One electron in LiHe₂⁶⁺, with neighbouring nuclei 0.5 bohr apart

Nuclei of charges 3, 2 and 2 are fixed with the last two 0.5 bohr from the first, at a right angle. In atomic units and in the continuum, an electron has h = −∇²/2 − Σ Zₖ/rₖ. Bound its lowest level E.

Final and intermediate bounds are rounded outwards (lower ones down, upper ones up), with their coefficients and those of P rounded in the safe direction and distances between nuclei down. Gaps come from the printed bounds.

1. The united atom. With kinetic shares 3/7, 2/7, 2/7, h is an average of atoms of charge 7, so E ≥ −7²/2 = −24.5.

2. One function on each nucleus. With K = (κ² − ∇²)/2, each 1/rₖ is K/κ on e^(−κrₖ) and at most K/(2κ) on its K-orthogonal complement (Coulomb Sturmians). In K's inner product their normalized overlap is S = (1 + κd)e^(−κd) at distance d. So h's nth level is at least −κ²/2 if Σ Zₖ + λₙ ≤ 2κ, where λₙ is the nth largest eigenvalue of SₖₗZₗ.
At κ = 5.30, S is at most 0.2579 (d = 0.5) and 0.1120 (d = 0.5√2), and λ₁ is at most the largest row sum with the weights 1, 0.57, 0.57:
nucleus 1: 3 + 2.28·0.2579 ≤ 3.589
nuclei 2 and 3: 2 + (3·0.2579 + 1.14·0.1120)/0.57 ≤ 3.582
As 7 + 3.589 ≤ 2·5.30, E ≥ −5.30²/2 ≥ −14.05.

3. Sharing between pairs of nuclei. Take a charge 3/2 from each end of 1–2, 1–3 and a charge 1/2 from each end of 2–3, and share the kinetic energy in proportion to charge. That makes h an average of diatomics h′ with charges 7/2 and 7/2. Rounding a length down only lowers the lowest level of h′ (Lieb and Simon). Let R be a diatomic's length, and r₁ and r₂ the distances to its ends. Put ξ = (r₁ + r₂)/R, η = (r₂ − r₁)/R, x = η² and ψ = (ξ + c)^σ·e^(−pξ)P(x), with σ = 7R/(2p) − 1. Then h′ψ/ψ + 2p²/R² = (GP/P − f)/(2r₁r₂), where y = 1/(ξ + c),
f = σ[2pc + σ + 1 − 2(p(c² − 1) + cσ)y + (σ − 1)(c² − 1)y²] and GP = (1 − x)(p²P − 2P′ − 4xP″) + 4xP′.
By Barta's inequality, P > 0 and GP ≥ P·max f prove that h′ is at least −2p²/R². P comes from the power series, and a polynomial is nonnegative on [0, 1] if its coefficients' running sums are.
R = 0.5, p = 1.35: σ = 3.5/2.7 − 1 ≈ 0.29630, and c = 0.9 gives f ≤ 1.105 − 0.006y + 0.040y² ≤ 1.113 for 0 < y ≤ 1/1.9. P = 1 + 0.35x + 0.04x² has GP − 1.113P = 0.0095 + 0.045825x + 0.190505x² − 0.0729x³, with running sums 0.0095, 0.055325, 0.24583, 0.17293. So h′ ≥ −2·1.35²/0.5² ≥ −14.58.
R = 0.707, p = 1.76: σ = 4.949/3.52 − 1 ≈ 0.40597, and c = 0.9 gives f ≤ 1.857 − 0.025y + 0.046y² ≤ 1.857 for 0 < y ≤ 1/1.9. P = 1 + 0.6x + 0.1x² has GP − 1.857P = 0.0406 + 0.04676x + 0.2655x² − 0.30976x³, with running sums 0.0406, 0.08736, 0.35286, 0.0431. So h′ ≥ −2·1.76²/0.707² ≥ −12.40.
Hence E ≥ −(6/7)·14.58 − (1/7)·12.40 = −2497/175 ≥ −14.27.

4. A trial state. Put (3 + 3s + s²)e^(−s) at the centre of charge, with s = 6.2r. Its kinetic energy is (3/22)·6.2², and its potential is 6.2·v(s), with v = 1/s − (1/s + 148/99 + 98s/99 + 4s²/11 + 2s³/27 + 2s⁴/297)e^(−2s).
Charge 3 at distance 0.5√(8/49): s ≤ 1.2526 and v ≥ 0.44998.
Charge 4 at distance 0.5√(29/49): s ≤ 2.3849 and v ≥ 0.35512.
So E ≤ (3/22)·6.2² − 6.2·(3·0.44998 + 4·0.35512) ≤ −11.93.

Result: −14.05 ≤ E ≤ −11.93. Relative to the trial state's total binding, 11.93, the gaps are 105% (united atom), 17.8% (Sturmians) and 19.6% (pairs of nuclei). A Gaussian basis gives −12.50 (uncertified), 1.55 above the lower bound and 0.57 below the upper. The nuclei repel by 12/0.5 + 4/(0.5√2) ≥ 29.65, so the total is at least 15.6, above the −9/2 of separated nuclei.

Second case. Nuclei of charges 3, 2 and 2 are fixed with the last two 1.2 bohr from the first, at a right angle.

1. The united atom. As in the last case.

2. One function on each nucleus.
At κ = 5.01, S is at most 0.0172 (d = 1.2) and 0.0020 (d = 1.2√2), and λ₁ is at most the largest row sum with the weights 1, 0.052, 0.052:
nucleus 1: 3 + 0.208·0.0172 ≤ 3.004
nuclei 2 and 3: 2 + (3·0.0172 + 0.104·0.0020)/0.052 ≤ 2.997
As 7 + 3.004 ≤ 2·5.01, E ≥ −5.01²/2 ≥ −12.551.

3. A ball around each nucleus. For any vector field F, −∇² ≥ div F − F². Take F outward, of size Z(1 − x²) with x = r/a, in disjoint balls of radius a, and zero outside. In a ball that leaves the potential −W, with W ≤ Z²(1 − x²)²/2 + 2Zx/a + Σ Zₖ/(dₖ − ax), summed over the other nuclei at distances dₖ. That sum is convex, so it lies below its chord. The resulting quartic is convex for x ≥ 0.6, and below that x² − x⁴/2 ≥ 0.82x². Outside the balls the attraction is harmonic, so it peaks on a surface, where it's below W. Hence E ≥ −max W.
Nucleus 1, a = 0.66: the chord runs from 4/1.2 ≤ 3.334 to 4/0.54 ≤ 7.408, so
W ≤ 7.834 + 13.17x − 9x² + 9x⁴/2 ≤ max(7.834 + 0.6·13.17 − 0.36·7.38, 16.504) = 16.504.
Nuclei 2 and 3, a = 0.54: the chord runs from 3/1.2 + 2/1.697 ≤ 3.679 to 3/0.66 + 2/1.157 ≤ 6.275, so
W ≤ 5.679 + 10.01x − 4x² + 2x⁴ ≤ max(5.679 + 0.6·10.01 − 0.36·3.28, 13.689) = 13.689.
So E ≥ −16.504.

4. A trial state. Put e^(−s) at nucleus 1, with s = 3r. Its kinetic energy is (1/2)·3², and its potential is 3·v(s), with v = 1/s − (1/s + 1)e^(−2s).
Charge 3 at the centre: v = 1.
Charge 4 at distance 1.2: s = 3.6 and v ≥ 0.27682.
So E ≤ (1/2)·3² − 3·(3 + 4·0.27682) ≤ −7.821.

Result: −12.551 ≤ E ≤ −7.821. Relative to the trial state's total binding, 7.821, the gaps are 213% (united atom), 60.5% (Sturmians) and 111% (balls). The nuclei repel by 12/1.2 + 4/(1.2√2) ≥ 12.357, so the total is at least −0.194, above the −9/2 of separated nuclei.

Third case. Nuclei of charges 3, 2 and 2 are fixed with the last two 2 bohr from the first, at a right angle.

1. The united atom. As in the last case.

2. A ball around each nucleus.
Nucleus 1, a = 1.1: the chord runs from 4/2 = 2 to 4/0.9 ≤ 4.445, so
W ≤ 6.5 + 7.900x − 9x² + 9x⁴/2 ≤ max(6.5 + 7.900²/(4·7.38), 9.9) = 9.9.
Nuclei 2 and 3, a = 0.9: the chord runs from 3/2 + 2/2.828 ≤ 2.208 to 3/1.1 + 2/1.928 ≤ 3.765, so
W ≤ 4.208 + 6.002x − 4x² + 2x⁴ ≤ max(4.208 + 0.6·6.002 − 0.36·3.28, 8.21) = 8.21.
So E ≥ −9.9.

3. A trial state. Put e^(−s) at nucleus 1, with s = 3r. Its kinetic energy is (1/2)·3², and its potential is 3·v(s), with v = 1/s − (1/s + 1)e^(−2s).
Charge 3 at the centre: v = 1.
Charge 4 at distance 2: s = 6 and v ≥ 0.16665.
So E ≤ (1/2)·3² − 3·(3 + 4·0.16665) ≤ −6.499.

Result: −9.9 ≤ E ≤ −6.499. Relative to the trial state's total binding, 6.499, the gaps are 277% (united atom) and 52.3% (balls). The nuclei repel by 12/2 + 4/(2√2) ≥ 7.414, so the total is at least −2.486, above the −9/2 of separated nuclei.